The head of the 2 ← 0 band of ¹⁹⁷Au²⁷Al

For the ¹Σ⁺ state of ¹⁹⁷Au²⁷Al, let ρ = r/(2.357 Å) > 0 be the scaled bond length and z = 1 − 1/ρ. At rotational quantum number J, in cm⁻¹,

H_J = 0.1279(−d²/dρ² + J(J + 1)/ρ²) + V, V = 215500z² − 245000z³ − 156000z⁴ − 932000z⁵ + 11000000z⁶.

The constant B = 0.1279 belongs to the reduced mass 23.731 u. V was fitted to CCSD(T)/def2-TZVPP energies from 2.14 to 2.75 Å (rms error 1 cm⁻¹ about its unrounded minimum) and made to keep a single well outside that range; the rounded numbers define H_J.

Its eigenvalues are E(v, J), v = 0, 1, …. The R branch has lines R(J) = E(2, J + 1) − E(0, J). Find a J at which they stop rising and turn back, and prove it. All claims are about this model, not about experiment.

Bounds, including derived ones, are rounded outwards (lower ones down, upper ones up). Widths come from the rounded bounds, not all of which are printed.

An uncertified grid solution has rotational constants B₀ = 0.127582 and B₂ = 0.126302. With m = J + 1 the lines are then near 656.58 + 0.253884m − 0.00128m², highest at J ≈ 98.2. The centrifugal term −4Dm³, with D = 0.1279²/215500 = 7.59×10⁻⁸, moves this to 94.9, and the grid's own lines peak at J = 94. A proof needs opposite signs for

R(94) − R(93) = E(2, 95) − E(2, 94) − E(0, 94) + E(0, 93),
R(95) − R(94) = E(2, 96) − E(2, 95) − E(0, 95) + E(0, 94).

Upper bounds alone decide neither. Sharp lower bounds up to v = 2 need a rough one on v = 3. Sturm's theorem gives V ≥ 169800z² on z < 1. This Kratzer potential has the exact levels 169800·(1 − g/n²), with g = 169800/0.1279 = 1327599.69 and n = v + ½ + √(g + (J + ½)²). Hence E(3, 93) ≥ 2127.6 (n = 1159.502568), E(3, 94) ≥ 2151.1 (n = 1159.583880), E(3, 95) ≥ 2174.9 (n = 1159.666051) and E(3, 96) ≥ 2198.9 (n = 1159.749081).

At J = 95, the 3 functions ρ^(1282.6 + k) exp(−1270ρ), k = 0, 1, 2, have Ritz values θ = 1322.955, 1646.725, 1968.036, rounded up. The residuals (H − θᵢ)φᵢ of the Ritz vectors have the Gram matrix

G ≈ [21.387, −4.2136, 0.27631; −4.2136, 88.283, −18.430; 0.27631, −18.430, 216.56].

The distances to 2174.9 are d = 851.95, 528.18, 206.86. Lehmann's lower bounds are the eigenvalues of the matrix form of Temple's formula,

θᵢδᵢⱼ − Gᵢⱼ/√(dᵢdⱼ) ≈ [1322.930, 0.006, −0.001; 0.006, 1646.558, 0.056; −0.001, 0.056, 1966.988],

namely E(0, 95) ≥ 1322.929, E(1, 95) ≥ 1646.557 and E(2, 95) ≥ 1966.988.

The table's first two rows take their upper bounds from ρ^1282.6 to ρ^1284.6, times exp(−1270ρ), and each later row adds one power at either end. Widths of enclosures are relative to 2B = 0.2558, the spacing of lines near the band's origin. Bounds that are not printed are kept to 7 decimals. Lehmann's times leave out optimizing the Kratzer potential and the exponents.

lower bounds | width of E(0, 95) | width of E(2, 95) | R(94) − R(93) | R(95) − R(94) | time
Kratzer | 7300% | 32300% | [−102, 102] | [−102, 102] | 300 ms
Lehmann, 3 functions | 10% | 410% | [−1.1, 1.1] | [−1.1, 1.1] | 30 ms
Lehmann, 5 functions | 0.0050% | 404% | [−1.1, 1.1] | [−1.1, 1.1] | 30 ms
Lehmann, 7 functions | 0.00012% | 0.38% | [0.0015, 0.0036] | [−0.0013, 0.0008] | 40 ms
Lehmann, 9 functions | 3.9×10⁻⁵% | 0.0062% | [0.002533, 0.002563] | [−0.000243, −0.000207] | 50 ms
Lehmann, 11 functions | 3.9×10⁻⁵% | 0.00020% | [0.0025484, 0.0025496] | [−0.0002247, −0.0002235] | 50 ms

Both signs are first decided with 9 functions. The last row gives

J | E(0, J) | E(2, J + 1) | R(J)
93 | [1275.2208307, 1275.2208308] | [1944.0749301, 1944.0749306] | [668.8540993, 668.8540999]
94 | [1298.9534999, 1298.9535000] | [1967.8101483, 1967.8101488] | [668.8566483, 668.8566489]
95 | [1322.9331703, 1322.9331704] | [1991.7895946, 1991.7895951] | [668.8564242, 668.8564248]

So the R branch of ¹⁹⁷Au²⁷Al turns back at J = 94, about 12.3 cm⁻¹ above the band's origin. The rigid estimate 98.2 is 4 lines too late, and the corrected one, 94.9, is 1 line too late.

Gaps and ratios use the printed bounds unless stated. Intermediate decimals and uncertified values are each rounded from full precision, but the formula for the lines and both estimates of J use the printed constants.